The best order of 7 unequal inverse-square repellers in a quartic well

7 classical particles move on the x axis: 5 of kind A (charge q = 2, trap energy 0.5x⁴) and 2 of kind B (charge q = 9, trap energy 2.25x⁴). A pair at distance r adds qq′/r². Find the order in the ground state, and enclose its energy E₀.

Bounds, including the cost of other orders, are rounded outwards (lower ones down, upper ones up), and the closest rival's energy down and its slack up. Percentages come from the printed bounds.

In a fixed order each pair energy is convex in x′ − x, so it lies above its tangent at trial positions, a constant force 2qq′/r³. The particles then decouple. With G the net force on one from the others, minimizing qx⁴/4 − Gx gives E ≥ E_trial − Σ [qx⁴/4 − Gx + ¾(G⁴/q)^(1/3)] for that whole order. Take AABABAA at −2.638, −1.973, −1.006, 0, 1.006, 1.973, 2.638. For each later particle, a row gives the distance, the pair energy and the force on that particle.
A₁ | 0.665, 9.04517, 27.204 | 1.632, 6.75822, 8.282 | 2.638, 0.57479, 0.436 | 3.644, 1.35555, 0.744 | 4.611, 0.18814, 0.082 | 5.276, 0.1437, 0.054
A₂ | 0.967, 19.2495, 39.813 | 1.973, 1.02756, 1.042 | 2.979, 2.0283, 1.362 | 3.946, 0.25689, 0.13 | 4.611, 0.18814, 0.082
B₃ | 1.006, 17.78593, 35.36 | 2.012, 20.00917, 19.89 | 2.979, 2.0283, 1.362 | 3.644, 1.35555, 0.744
A₄ | 1.006, 17.78593, 35.36 | 1.973, 1.02756, 1.042 | 2.638, 0.57479, 0.436
B₅ | 0.967, 19.2495, 39.813 | 1.632, 6.75822, 8.282
A₆ | 0.665, 9.04517, 27.204
particle | G | qx³ | slack
A₁ | −36.802 | −36.716 | 8.9×10⁻⁵
A₂ | −15.225 | −15.361 | 0.00040
B₃ | −9.261 | −9.163 | 0.00018
A₄ | 0 | 0 | 0
B₅ | 9.261 | 9.163 | 0.00018
A₆ | 15.225 | 15.361 | 0.00040
A₇ | 36.802 | 36.716 | 8.9×10⁻⁵
The rows' pair energies sum to 18.06557 + 22.75039 + 41.17895 + 19.38828 + 26.00772 + 9.04517, and the trap adds 68.19061. The minimum for AABABAA is therefore in [204.6253, 204.6267].

trial for AABABAA | lower | upper | gap/E₀
equal spacing 0.9 from −2.7, matched to the equilibrium | 159 | 214 | 27%
equilibrium rounded to 0.1 | 189 | 206 | 8.3%
equilibrium rounded to 0.01 | 204.45 | 204.64 | 0.093%
equilibrium rounded to 0.001 | 204.6253 | 204.6267 | 0.00068%

The closest rival, AABAABA, taken at −2.66, −2, −1.045, −0.084, 0.542, 1.5, 2.552, has the unbalanced forces 0.001, −0.055, −0.0218, 0.0637, 0.0997, −0.1251, 0.0171, so it can't go below its energy less its slack, 205.087 − 0.023 = 205.064. Certifying all 12 orders (up to reflection) at their equilibria, in interval arithmetic, took 0.01 s.
rank | order | spacings | E, at least
1 | AABABAA | 0.67, 0.97, 1.01, 1.01, 0.97, 0.67 | 204.6265
2 | AABAABA | 0.66, 0.96, 0.96, 0.63, 0.96, 1.05 | 205.087
3 | ABAAABA | 1.04, 0.93, 0.60, 0.60, 0.93, 1.04 | 206.64
4 | AAABABA | 0.64, 0.60, 0.94, 1.00, 0.99, 1.06 | 207.19
5 | AAABBAA | 0.65, 0.61, 0.95, 1.46, 0.97, 0.67 | 209.06
6 | AAAABBA | 0.64, 0.59, 0.59, 0.94, 1.43, 1.06 | 211.49
7 | AABAAAB | 0.65, 0.94, 0.93, 0.60, 0.59, 0.93 | 212.94
8 | AAABAAB | 0.63, 0.59, 0.92, 0.95, 0.61, 0.94 | 214.07
9 | ABAAAAB | 1.03, 0.91, 0.58, 0.57, 0.58, 0.91 | 215.34
10 | AAAABAB | 0.63, 0.58, 0.58, 0.93, 0.97, 0.97 | 216.15
11 | AAAAABB | 0.63, 0.58, 0.57, 0.58, 0.93, 1.39 | 219.49
12 | BAAAAAB | 0.89, 0.56, 0.55, 0.55, 0.56, 0.89 | 224.94
The first equilibrium's energy is at most 204.6266. So 204.6265 ≤ E₀ ≤ 204.6266, and the ground state is AABABAA. Any inequivalent order costs at least 0.46 more, about 0.22% of E₀.